Weighted clusters for a Kitaev-type model in a field on the star lattice, K = (−1, −1), h = 0.6

Spins 1/2 with Pauli matrices σ = (X, Y, Z) sit on the infinite star lattice (3.12²). Its 2D cell has 18 sites (A1 to A18), and A16(1,−1) is A16 shifted by (1,−1) cells. Each cell's 27 bonds form two symmetry classes:
class 1, K₁ = −1: x-bonds A1–A10, A3–A4, A7–A12, A9–A13, A11–A17, A14–A16; y-bonds A1–A2, A3–A5, A6–A12, A8–A9, A11–A18, A14–A15; z-bonds A2–A10, A4–A5, A6–A7, A8–A13, A15–A16, A17–A18 (making triangles)
class 2, K₂ = −1: x-bonds A2–A6, A5–A8, A15–A18; y-bonds A4–A16(1,−1), A7–A13(0,1), A10–A17(1,0); z-bonds A1–A3, A9–A11, A12–A14 (making dimers)
H = Σ K σᵞᵢσᵞⱼ − h Σ (Xᵢ + Yᵢ + Zᵢ) counts each bond once, with h = 0.6. Here γ is the bond's own axis. Bound the ground-state energy per site, e.

Bounds are rounded outwards (lower ones down, upper ones up), and the levels in the term-by-term sum down. Unless stated otherwise, gaps and percentages come from the printed numbers.

Let k₁, k₂ be the means of ⟨σᵞσᵞ⟩ over each class and m that of ⟨X + Y + Z⟩ over the sites. Then e = −k₁ − 0.5 k₂ − 0.6 m. A symmetry that permutes the bonds' axes permutes X, Y and Z with them, by a rotation that includes time reversal if the permutation is odd. One bond is diagonal in Bell states, with levels 1, 1, −1, −1. X + Y + Z is ±√3. Term by term, e ≥ −(3/2) × 1 − 1.0393 = −2.5393.

Any state bounds e from above. These repeat a unit along the given cell vectors, perhaps with commuting or disjoint gates on top, so that interval arithmetic can evaluate them on the infinite lattice.
optimized unit | repeated by | e ≤
18 unentangled spins | (1,0) (0,1) | −1.5392
18 spins with 27 commuting gates exp(−iθSᶻSᶻ), one a bond, in local axes | (1,0) (0,1) | −1.6268
one 12-site and one 6-site cluster | (1,0) (0,1) | −1.6156
one 12-site and one 6-site cluster joined by three 4-site and two 3-site gates | (1,0) (0,1) | −1.6316

For Anderson's cluster bound, spread one cell's total couplings, −18 for k₁, −9 for k₂ and −10.8 for m, over the matching terms in a cluster, to make an operator W. Averaged over its symmetry copies, ⟨W⟩ = 18e in the ground state, so e ≥ λ/18 for its lowest eigenvalue λ. The weights can be tuned, and other terms added with weights that cancel over equivalent places, since neither changes that average. These are five of 24 clusters tried with tuned weights, each the best trade-off of bound and simplicity in its size range, except III, picked as a weaker contrast:
I, A1 with two of its three neighbours and two further sites: A1, A2, A10, A6, A17(1,0)
II, a class-1 triangle with its three neighbours: A1, A2, A10, A3, A6, A17(1,0)
III, a class-2 bond with its four neighbours: A2, A6, A1, A7, A10, A12
IV, A1 with its three neighbours and four further sites: A1, A3, A2, A10, A4, A5, A6, A17(1,0)
V, a class-2 bond with its four neighbours and four further sites: A2, A6, A1, A7, A10, A12, A3, A14, A13(0,1), A17(1,0)

The table has certified lower bounds on e, with the number of free weights in brackets. The gap is from a row's best bound to the best trial state's energy, relative to that energy's magnitude, 1.6316.
cluster | sites | bonds by class | equal weights | tuned weights | added one- and two-site terms | added three-site terms | gap | seconds
I | 5 | 3+2 | −1.7097 | −1.7048 (3) | −1.6356 (31) | −1.6355 (78) | 0.24% | 0.4
II | 6 | 3+3 | −1.6904 | −1.6855 (1) | −1.6355 (4) | none free | 0.24% | <0.1
III | 6 | 6+1 | −1.7449 | −1.7069 (2) | −1.6348 (13) | −1.6345 (21) | 0.18% | 0.3
IV | 8 | 6+3 | −1.6965 | −1.6744 (8) | −1.6329 (91) | not run | 0.080% | 7
V | 10 | 6+5 | −1.6778 | −1.6645 (4) | −1.6326 (53) | not run | 0.061% | 12
On V, tuned weights close 29% of the gap from −1.6778 and added one- and two-site terms 69%.

Number the sites of IV from 1 to 8. Each row's terms share its weight evenly.
for | terms | equal weight | mean in a ground state of that W | tuned weight
k₁ | 1–3, 1–4 | −6 | 0.419 | −9.7
k₁ | 2–5, 2–6 | −6 | 0.462 | −3.3
k₁ | 3–4 | −3 | 0.373 | −4.2
k₁ | 5–6 | −3 | 0.581 | −0.8
k₂ | 1–2 | −3 | 0.460 | −4.4
k₂ | 3–7, 4–8 | −6 | 0.631 | −4.6
m | 1 | −1.35 | 1.599 | −3.2
m | 2 | −1.35 | 1.613 | −1.3
m | 3, 4 | −2.7 | 1.593 | −3.4
m | 5, 6 | −2.7 | 1.587 | −1.1
m | 7, 8 | −2.7 | 1.593 | −1.8
Equal weights let k₁ be 0.373 on 3–4 but 0.581 on the equivalent 5–6. Tuning gives these two terms the weights −4.2 and −0.80, and both means become 0.447 in a mixture of the tuned W's lowest states. With these rounded weights, interval Cholesky factorization proves W ≥ −30.1382, so e ≥ −1.6744.

That optimum still tells apart operators that the lattice makes equivalent. Added terms equalize the sets (a) and (b) in turn, each the best of up to four tried, using eleven of the 83 further free weights.
set | added terms | mean just before its turn | weight
(a) | Z₁ | 0.558 | −0.42
(a) | Z₂ | 0.656 | 0.88
(a) | X₃, Y₄ | 0.526 | −2.01
(a) | X₆, Y₅ | 0.342 | −0.54
(a) | X₇, Y₈ | 0.791 | 2.09
(b) | X₁, Y₁ | 0.542 | −0.47
(b) | X₂, Y₂ | 0.542 | −1.03
(b) | X₄, Y₃ | 0.542 | 0.62
(b) | Z₃, Z₄ | 0.542 | 0.08
(b) | X₅, Y₆ | 0.635 | 0.95
(b) | Z₅, Z₆ | 0.449 | −0.36
(b) | X₈, Y₇ | 0.542 | 0.11
(b) | Z₇, Z₈ | 0.542 | 0.1
The eleven earlier weights are now −10.14, −3.23, −4.45, −0.18, −4.64, −4.36, −3.32, −2.29, −5.41, 0.36, −0.14. With this rounding, W ≥ −29.4348, so e ≥ −1.6353, a gain of 0.0391. With unrounded weights, the two steps bring 98% and 2% of the gain. The table's −1.6329 comes from a separate certificate, with all 91 free weights tuned to seven decimals.

The best lower bound is the table's entry for V with added one- and two-site terms, whose certificate isn't printed. So −1.6326 ≤ e ≤ −1.6316.

Retuning cluster IV, without added terms, at other values of h gives these bounds, beside its uncertified means:
h | e ≥ | k₁ | k₂ | m
0 | −0.8078 | 0.51 | 0.60 | −0.001
0.2 | −1.0513 | 0.47 | 0.58 | 1.44
0.4 | −1.3546 | 0.46 | 0.54 | 1.57
0.8 | −2.0021 | 0.44 | 0.49 | 1.65
1 | −2.3346 | 0.43 | 0.47 | 1.67
1.4 | −3.0077 | 0.42 | 0.45 | 1.69
Used as a trial state at another h, the original ground state has energy e + (−m)(h − 0.6), which can't be below that row's bound. Since e ≤ −1.6316, h = 1.4 gives m ≤ (−3.0077 + 1.6316)/(−0.8) ≤ 1.721 and h = 0.2 gives m ≥ (−1.0513 + 1.6316)/0.4 ≥ 1.450.